Exactly solvable pieces for the spin-1/2 Heisenberg model on the stacked Lieb lattice, J = (1/2, 1/4, 1)

Spins 1/2 sit on the infinite stacked Lieb lattice (identical layers directly above each other). Its 3D cell has three sites (A, B1, B2), and B1(0,1,0) is B1 shifted by (0,1,0) cells. Each cell's seven bonds form three symmetry classes:
class 1, J₁ = 1/2: A–B1, A–B1(0,1,0), A–B2, A–B2(1,0,0) (in a layer, making sheets)
class 2, J₂ = 1/4: A–A(0,0,1) (between layers, making chains)
class 3, J₃ = 1: B1–B1(0,0,1), B2–B2(0,0,1) (between layers, making chains)
H = Σ J Sᵢ·Sⱼ counts each bond once, with ħ = 1. Bound the ground-state energy per site, e.

Decimal bounds are rounded outwards (lower ones down, upper ones up). Gaps and percentages come from the printed numbers.

Let cₖ be the mean of ⟨S·S⟩ over class k. The classes have 4/3, 1/3 and 2/3 bonds per site, so e = (2/3)c₁ + (1/12)c₂ + (2/3)c₃. An operator inequality on a small piece, averaged over its symmetry copies, constrains c₁, c₂ and c₃ in any state. Minimizing e under such constraints gives a lower bound. A piece's sites are numbered as listed, and a sum of spins shares its letter with its quantum number.

Single bonds allow −3/4 ≤ c₁, c₂, c₃ ≤ 1/4, so e ≥ −17/16, with the optimum c = (−3/4, −3/4, −3/4).

Stars.
(a) On the three-arm star {B1, A, B1(0,0,1), B1(0,0,−1)}, K = S₂+S₃+S₄ and T = S₁+K give S₁·K = (1/2)T(T+1) − (1/2)K(K+1) − 3/8, with minimum −5/4 at (K, T) = (3/2, 1) (next −3/4 at (1/2, 0), then 1/4 at (1/2, 1)). Its bonds 1–2 (class 1) and 1–3, 1–4 (class 3) give c₁ + 2c₃ ≥ −5/4, which the last optimum's −9/4 violates.
(b) On the four-arm star {A, B1, B2, A(0,0,1), A(0,0,−1)}, K = S₂+S₃+S₄+S₅ and T = S₁+K give S₁·K = (1/2)T(T+1) − (1/2)K(K+1) − 3/8, with minimum −3/2 at (K, T) = (2, 3/2) (next −1 at (1, 1/2), then 0 at (0, 1/2)). Its bonds 1–2, 1–3 (class 1) and 1–4, 1–5 (class 2) give 2c₁ + 2c₂ ≥ −3/2, which the last optimum's −3 violates.
(c) The four-arm star {B1, A, A(0,−1,0), B1(0,0,1), B1(0,0,−1)} has the levels of (b). Its bonds 1–2, 1–3 (class 1) and 1–4, 1–5 (class 3) give 2c₁ + 2c₃ ≥ −3/2, which the last optimum's −3 violates.
By (a), (b) and (c), e = (1/12)(c₁ + 2c₃) + (1/24)(2c₁ + 2c₂) + (1/4)(2c₁ + 2c₃) ≥ −5/48 − 1/16 − 3/8 = −13/24, now at c = (−1/4, −1/2, −1/2).

Complete multipartite pieces.
(d) On the square {A, B1(0,0,1), B1, A(0,0,1)} (opposite corners first), K = S₁+S₂, L = S₃+S₄ and T = K+L give K·L = (1/2)T(T+1) − (1/2)L(L+1) − (1/2)K(K+1), with minimum −2 at (K, L, T) = (1, 1, 0) (next −1 at (1, 1, 1)). Its bonds 1–3, 2–4 (class 1), 1–4 (class 2) and 2–3 (class 3) give 2c₁ + c₂ + c₃ ≥ −2, which the last optimum's −3/2 satisfies.
They gain nothing, as c = (−1/4, −1/2, −1/2) still satisfies the one inequality kept for these pieces.

Trial states give upper bounds.
Put B1 and B2 down and A up, reversing with each step along the third axis. Then 4 of 4, 1 of 1 and 2 of 2 bonds are antiparallel, so c = (−1/4, −1/4, −1/4) and e ≤ −17/48 < −0.3541.
On each antiparallel bond of class 1 or 3, with i up and j down, now apply exp(−2iθ SˣᵢSʸⱼ), and write s = sin θ, u = cos θ. These gates commute, and a partner of spin S shortens a site's mean spin by u^(2S). Summing 2S over a site's partners gives m = 4. With g = uᵐ⁻¹, a gated bond's ⟨S·S⟩ is multiplied by gᵢgⱼ + s(gᵢ + gⱼ), and any other's by u^(2S) for each partner that its ends don't share:
  c₁ = −(1/4)u⁶ − (1/2)su³
  c₂ = −(1/4)u⁸
  c₃ = −(1/4)u⁶ − (1/2)su³
At s = 0.25, c ≈ (−0.3195, −0.1931, −0.3195) and e ≤ −0.4420.

Each row keeps the pieces above it, except in the last column. Gaps run from the exact fractions above to the −0.4420 of the gated state, relative to its magnitude.
pieces added | inequalities kept for these pieces (the strongest for each left side) | e ≥ | gap | e ≥ from these and single bonds
single bonds | 6 | −1.0625 | 140% | −1.0625
stars | 10 | −0.5417 | 23% | −0.5417
complete multipartite pieces | 1 | −0.5417 | 23% | −0.9792
The last column also rests on:
  for complete multipartite pieces, e = (1/2)c₁ + (7/12)c₃ + (1/12)(2c₁ + c₂ + c₃) ≥ −3/8 − 7/16 − 1/6 = −47/48
Of the inequalities kept in all rows together, seven aren't printed above, as no bound in the table needs them.

So −0.5417 ≤ e ≤ −0.4420. The gated state leaves slack 0.2915 in (a), 0.4748 in (b) and 0.2220 in (c). Multiplied by 1/12, 1/24 and 1/4, that is 24%, 20% and 56% of the gap of 0.0997. With e ≤ −0.4420, the inequalities above force c₁ ≤ 0.112; −0.681 ≤ c₃ ≤ 0.087.